Ground-state positivity for the cluster model in a field on a graph of five sites and six bonds

Each site has a spin ½ with Pauli matrices X, Y, Z, and a string is a product of these. Without a trial state, bound ⟨O⟩ from below in every ground state, for
  (a) H = −2X₁Z₂Z₃ − Z₁X₂Z₃Z₄ − 2Z₁Z₂X₃Z₄Z₅ − 2Z₂Z₃X₄ − Z₃X₅ − 2X₁ − X₂ − 3X₃ − 2X₄ − X₅
    O = Z₁Z₂X₃Z₄Z₅
  (b) H = −X₁Z₂Z₃ − Z₁X₂Z₃Z₄ − Z₁Z₂X₃Z₄Z₅ − Z₂Z₃X₄ − Z₃X₅ − X₁ − X₂ − X₃ − X₄ − X₅
    O = X₃

Lower bounds are rounded down. Percentages come from the rounded numbers as printed.

(a) No operator A can lower a ground state's energy E₀, so ⟨A†[H, A]⟩ = ⟨A†(H − E₀)A⟩ ≥ 0. Write Re for the Hermitian part. Squares have nonnegative means in any state. Take
  A₁ = 3X₅ + iZ₁Z₂X₃Z₄Y₅
    [H, A₁] = −12iZ₁Z₂X₃Z₄Y₅ − 4X₅ − 4Y₁Z₂X₃Z₄Y₅ − 2Z₁Y₂X₃Z₄Y₅ − 4Z₁Z₂X₃Y₄Y₅ + 2Z₁Z₂X₃Z₄Z₅
    Re(A₁†[H, A₁]) = −24 + 40Z₁Z₂X₃Z₄Z₅ + 4X₁ + 2X₂ + 4X₄ + 2X₅
  A₂ = 1 − X₁
    A₂² = 2 − 2X₁
Let W = Re(A₁†[H, A₁]) + 2A₂², and compare it with O term by term:
operator | coefficient in W | in 40·O
Z₁Z₂X₃Z₄Z₅ | 40 | 40
X₁ | 4 + 2·(−2) = 0 | 0
X₂ | 2 | 0
X₄ | 4 | 0
X₅ | 2 | 0
1 | −24 + 2·2 = −20 | 0
So 40·O = W + 20 − 2X₂ − 4X₄ − 2X₅. As ⟨W⟩ ≥ 0 and no string's mean exceeds 1 in size, ⟨O⟩ ≥ (20 − 2 − 4 − 2)/40 = 3/10 = 0.3.

Numerically (uncertified) the mean is 0.393, of which the bound proves 76%.

(b) Take
  A₁ = 4Z₃X₅ − iY₃X₅
    [H, A₁] = 2X₁Z₂X₃X₅ + 2Z₁X₂X₃Z₄X₅ + 2Z₂X₃X₄X₅ + 2X₃ + 8iY₃X₅ − 2Z₃X₅
    Re(A₁†[H, A₁]) = −16 + 2X₁Z₂Z₃ + 2Z₁X₂Z₃Z₄ + 2Z₂Z₃X₄ + 2Z₃X₅ + 34X₃
Let W = 7Re(A₁†[H, A₁]):
operator | in W | in 238·O
X₃ | 7·34 = 238 | 238
X₁Z₂Z₃ | 7·2 = 14 | 0
Z₁X₂Z₃Z₄ | 7·2 = 14 | 0
Z₂Z₃X₄ | 7·2 = 14 | 0
Z₃X₅ | 7·2 = 14 | 0
1 | 7·(−16) = −112 | 0
So 238·O = W + 112 − 14X₁Z₂Z₃ − 14Z₁X₂Z₃Z₄ − 14Z₂Z₃X₄ − 14Z₃X₅. Thus ⟨O⟩ ≥ (112 − 14 − 14 − 14 − 14)/238 = 4/17 ≥ 0.2352.

Numerically the mean is 0.355, of which the bound proves 66%.